Rotational levels of ²⁰²Hg¹⁹F up to J = 80

For the ²Σ⁺ state of ²⁰²Hg¹⁹F, with electron spin ignored, let ρ = r/(2.076 Å) > 0 be the scaled bond length and z = 1 − 1/ρ. At rotational quantum number J, in cm⁻¹,

H_J = 0.2253(−d²/dρ² + J(J + 1)/ρ²) + V, V = 189400z² − 413000z³ − 93000z⁴ − 393000z⁵ + 6800000z⁶.

The constant B = 0.2253 belongs to the reduced mass 17.365 u. V was fitted to B3LYP/def2-TZVPP energies from 1.85 to 2.53 Å (rms error 2 cm⁻¹ about its unrounded minimum) and made to keep a single well outside that range; the rounded numbers define H_J.

Bound the lowest eigenvalue E(J) for J ≤ 80, and the rotational constant B₀ = 0.2253⟨1/ρ²⟩ of the J = 0 state. All claims are about this model, not about experiment.

Bounds, including the coefficients of linear ones, the range of B₀'s percentage change and any figure marked "at least", are rounded outwards (lower ones down, upper ones up). Gaps and percentages come from the printed numbers.

By Sturm's theorem V ≥ 99930(z − 0.0006)² − 0.08 for all z < 1. The right side is Kratzer's potential, 99930/ρ² − 199740.1/ρ + 99810.04. Its 1/ρ² term joins the centrifugal one, leaving a Coulomb problem at any J. With g = 99930/0.2253 = 443541.944 and n = ½ + √(g + (J + ½)²),

E(J) ≥ 99930·0.9994²·(1 − g/n²) − 0.08.

At J = 0, n = 666.489635 and E ≥ 149.6; at J = 80, n = 671.336936 and E ≥ 1583.6. The curve 99000z², also under V and with its own g = 439414.115, gives a lower bound β on the next level when n is raised by 1.

Trial functions ρ^p exp(−bρ) have rational moments. For J = 0 take p = 912.65 and b = 910, so that (1825.3 − k)⟨zᵏ⁺¹⟩ = (5.3 − 2k)⟨zᵏ⟩ + k⟨zᵏ⁻¹⟩ and ⟨z⟩ = 0.00290, ⟨z²⟩ = 0.000553408, ⟨z³⟩ = 3.580×10⁻⁶, ⟨z⁴⟩ = 9.10×10⁻⁷, ⟨z⁵⟩ = 6.51×10⁻⁹ and ⟨z⁶⟩ = 2.48×10⁻⁹. The kinetic energy is 0.2253·910²/1824.3 = 102.270 and ⟨V⟩ = 104.815 − 1.478 − 0.085 − 0.003 + 0.017. The sum ε, rounded up below, is an upper bound, and with the variance σ² Temple's lower bound is ε − σ²/(β − ε).

J | Kratzer's bound | p | b | ε | σ² | β | Temple's bound
0 | 149.6 | 912.65 | 910 | 205.54 | 170 | 446.5 | 204.83
20 | 243.8 | 911.1 | 908 | 299.62 | 170 | 540.4 | 298.91
40 | 516.5 | 907.4 | 903 | 572.37 | 171 | 812.2 | 571.64
60 | 964.7 | 900.6 | 894 | 1022.16 | 173 | 1258.8 | 1021.42
80 | 1583.6 | 891.7 | 882 | 1646.33 | 175 | 1875.6 | 1645.56

At J = 80 the gap between the bounds, relative to the rotational energy 1441, is 4.4% with Kratzer's curve (100 ms) and 0.053% with Temple's (70 ms, given β). Mixing in the powers ρ^(p−2) to ρ^(p+2) gives [1646.1754, 1646.1772], or 0.00012% (4 ms, given β, p and b), and with ρ^(p−4) to ρ^(p+4) the gap is 3.5×10⁻⁷% (6 ms). Those nine functions give 205.398762 ≤ E(0) ≤ 205.398766, 299.480090 ≤ E(20) ≤ 299.480094, 572.219722 ≤ E(40) ≤ 572.219726, 1022.014767 ≤ E(60) ≤ 1022.014771 and 1646.176967 ≤ E(80) ≤ 1646.176972.

H_J is linear in λ = J(J + 1), so E is a minimum of linear functions and concave in λ. It lies above the chord from λ = 0 to 6480, and below the line given by the J = 0 trial function, whose ⟨1/ρ²⟩ is 1820²/(1825.3·1824.3). For all 81 values of J at once,

205.398 + 0.222342λ ≤ E(J) ≤ 205.54 + 0.224117λ.

At J = 40 (λ = 1640) this reads 570.03888 ≤ E ≤ 573.09188. The chord loses 2.2 there, against 56 for Kratzer's curve.

B₀ is the slope at λ = 0, so it lies between the slopes of the chords on either side. The operator is just as well defined for the unphysical λ = ±¼. Thirteen functions give E ≥ 205.342736449 at λ = −¼, E ≤ 205.398765748 at 0 and E ≥ 205.454795009 at ¼, so 0.22411704 ≤ B₀ ≤ 0.22411720. Zero-point motion thus changes the rotational constant of ²⁰²Hg¹⁹F by −0.5251% to −0.5249%. Dunham's first-order estimate, with ω = 2√(0.2253·189400) and a₁ = −413000/189400 − 2, is B + 3B²(1 + a₁)/ω = 0.2241277, too high by at least 1.0×10⁻⁵.

Concavity also makes the rigid rotor E(0) + B₀λ an upper bound. Its certified excess, beside the usual centrifugal estimate (0.2253²/189400)λ², is:

J | excess | estimate
20 | [0.047824, 0.047900] | 0.047276
40 | [0.73098, 0.73126] | 0.7208
60 | [3.65235, 3.65296] | 3.5901
80 | [11.5002, 11.5013] | 11.254

At J = 80 the estimate is too low by at least 0.24.

Gaps and ratios use the printed bounds unless stated. Intermediate decimals and uncertified values are each rounded from full precision.